Bounds from concavity in the t–J model on a chain with four-rings, pentagons and four sites per cell at n = 3/4

Spin-½ electrons move on an infinite one-dimensional lattice with sites A, B, C and D in each cell, and the operators c are projected so that no site is doubly occupied. Each cell's bonds, with the far end's cell offset in brackets, are of five types:
  α: A–C
  β: B–D, D–B(1)
  γ: C–D
  δ: A–A(1)
  ζ: C–C(1)
Coordination numbers are 3 for A and D, 2 for B, and 4 for C.

  H = Σ_bonds [−t T_ij + J(S_i·S_j − (1/4) n_i n_j)],

with T_ij = Σ_σ (c†_iσ c_jσ + h.c.), n_i = n_i↑ + n_i↓ and S_i the spin at i. Here t = 1 and J = 1. There are n = 3/4 electrons per site, or 3 per cell, and e is the ground-state energy per site. What do energy bounds at other values of J prove about w = ⟨∂H/∂J⟩ per site, in any ground state at J = 1?

Bounds on e and w are rounded outwards (lower ones down, upper ones up). Gaps come from the printed numbers.

Here w = 0.25⟨S_i·S_j on α bonds⟩ − 0.0625⟨n_i n_j on α bonds⟩ + 0.5⟨S_i·S_j on β bonds⟩ − 0.125⟨n_i n_j on β bonds⟩ + 0.25⟨S_i·S_j on γ bonds⟩ − 0.0625⟨n_i n_j on γ bonds⟩ + 0.25⟨S_i·S_j on δ bonds⟩ − 0.0625⟨n_i n_j on δ bonds⟩ + 0.25⟨S_i·S_j on ζ bonds⟩ − 0.0625⟨n_i n_j on ζ bonds⟩, averaged over equivalent terms. The ground state at J = 1 is a trial state at any other J, so e(J) ≤ e(1) + (J − 1)w. A lower bound at a larger J therefore limits w from below, and one at a smaller J from above.

Lower bounds come from Anderson's argument. In a symmetry-averaged state equivalent terms have equal means, so one cell of H − μ Σ n_i has the same mean as any cluster operator h with the same total coefficient for each type of term. That mean is at least the lowest level of h over all particle numbers, or the sum of these if several clusters share h. The coefficients are optimized on the sites A0 C0 D0 A1 C1 (I) and C0 D0 B1 C1 D1 (II), and then on A0 C0 D0 A1 B1 C1 D1 A2 C2, there with T_ij and S_i·S_j allowed on further pairs, in 4 s a point. Sites are named by position, so B1 is site B of cell 1. Upper bounds are from matrix-product states of bond dimension up to 56. The gap between the two is given relative to the energy that the upper bound gains over uncorrelated sites, filled at random.

At J = 1, with sites numbered from 1 as listed, the coefficients on five sites, at μ = 0.12, round to
  h on I = −0.55 T_12 − 0.45 T_45 − 0.05 T_23 − T_14 − 0.09 T_25 + 0.66 S_1·S_2 + 0.34 S_4·S_5 + 0.39 S_2·S_3 + S_1·S_4 + 0.86 S_2·S_5 − 0.1 n_1 n_2 − 0.15 n_4 n_5 − 0.02 n_2 n_3 − 0.25 n_1 n_4 + 1.27 n_2 n_5 − 0.06 n_1 − 0.06 n_4 − 0.77 n_2 − 0.95 n_5 + 0.03 n_3.
  h on II = −2(T_23 + T_35)/2 − 0.95(T_12 + T_45)/2 − 0.91 T_14 + 2(S_2·S_3 + S_3·S_5)/2 + 0.61(S_1·S_2 + S_4·S_5)/2 + 0.14 S_1·S_4 − 0.5(n_2 n_3 + n_3 n_5)/2 − 0.23(n_1 n_2 + n_4 n_5)/2 − 1.52 n_1 n_4 − 0.12 n_3 + 1.6(n_1 + n_4)/2 − 0.15(n_2 + n_5)/2.
With 0, 1, 2, … electrons the lowest levels are about 0.00, −1.51, −2.603, −2.612, −2.616, −2.618 on I; 0.00, −1.59, −2.492, −2.489, −2.489, −2.12 on II. The proved minima give e ≥ [−2.6184 − 2.4923 + 0.12 × 3]/4 ≥ −1.188. A separate certificate, not shown, has less rounded coefficients, and its own minima over all particle numbers give −1.186.

At J = 2, the coefficients on five sites, at μ = −1.76, round to
  h on I = −0.65 T_12 − 0.35 T_45 − 0.16 T_23 − T_14 − 0.03 T_25 + 1.52 S_1·S_2 + 0.48 S_4·S_5 + 1.26 S_2·S_3 + 2 S_1·S_4 + 1.99 S_2·S_5 − 0.41 n_1 n_2 − 0.09 n_4 n_5 + 0.01 n_2 n_3 − 0.5 n_1 n_4 + 0.92 n_2 n_5 + 1.07 n_1 + 0.69 n_4 + 0.72 n_2 − 0.1 n_5 + 0.12 n_3.
  h on II = −2(T_23 + T_35)/2 − 0.84(T_12 + T_45)/2 − 0.97 T_14 + 4(S_2·S_3 + S_3·S_5)/2 + 0.74(S_1·S_2 + S_4·S_5)/2 + 0.01 S_1·S_4 − (n_2 n_3 + n_3 n_5)/2 − 0.51(n_1 n_2 + n_4 n_5)/2 − 1.42 n_1 n_4 + 1.76 n_3 + 1.14(n_1 + n_4)/2 + 1.64(n_2 + n_5)/2.
The levels are about 0.00, −0.49, −0.975, −0.976, −0.977, −0.975 on I; 0.00, −0.67, −1.140, −1.101, −1.145, −0.65 on II. The proved minima give e ≥ [−0.9772 − 1.1454 − 1.76 × 3]/4 ≥ −1.851. A separate certificate with less rounded coefficients gives −1.850.

The table's other lower bounds, including all those on 9 sites, come from separate certificates that are not shown. Unless stated otherwise, what follows uses the better lower bound in each row.
J | lower bound, 5 sites | lower bound, 9 sites | upper bound | uncorrelated sites | gap
0 | −0.700 | −0.633 | – | – | –
0.25 | −0.779 | −0.723 | – | – | –
0.5 | −0.893 | −0.844 | −0.747 | −0.105 | 15%
0.75 | −1.032 | −0.977 | – | – | –
1 | −1.186 | −1.114 | −0.974 | −0.211 | 18%
1.5 | −1.512 | −1.396 | – | – | –
2 | −1.850 | −1.684 | −1.545 | −0.422 | 12%
3 | −2.575 | −2.299 | – | – | –
4 | −3.339 | −2.963 | – | – | –

The chords from J = 1 are:
  to 0: w ≤ (−0.974 + 0.633) ≤ −0.341
  to 0.25: w ≤ (−0.974 + 0.723)/0.75 ≤ −0.334
  to 0.5: w ≤ (−0.974 + 0.844)/0.5 ≤ −0.260
  to 0.75: w ≤ (−0.974 + 0.977)/0.25 ≤ 0.012
  to 1.5: w ≥ (−1.396 + 0.974)/0.5 ≥ −0.844
  to 2: w ≥ (−1.684 + 0.974) ≥ −0.710
  to 3: w ≥ (−2.299 + 0.974)/2 ≥ −0.663
  to 4: w ≥ (−2.963 + 0.974)/3 ≥ −0.663
So −0.663 ≤ w ≤ −0.341, from J = 3 and 0. The trial state has −0.504 (uncertified). With five sites the range is −0.789 to −0.274. The short chord to 1.5 is not the best, and over so small a step the gap 0.14 amounts to 0.28 in w.

At J = 0.5 the best chords go to 3 and 0: w ≥ (−2.299 + 0.747)/2.5 ≥ −0.621 and w ≤ (−0.747 + 0.633)/0.5 ≤ −0.228, against −0.445 in the trial state.
At J = 2 the best chords go to 4 and 0.25: w ≥ (−2.963 + 1.545)/2 ≥ −0.709 and w ≤ (−1.545 + 0.723)/1.75 ≤ −0.469, against −0.602 in the trial state.
These two ranges overlap, so they do not prove that w changes at all. Concavity also fills in the table: e(1.25) is at least the average of −1.114 and −1.396, so at least −1.255, and at most −0.974 + 0.25 × (−0.341) ≤ −1.059.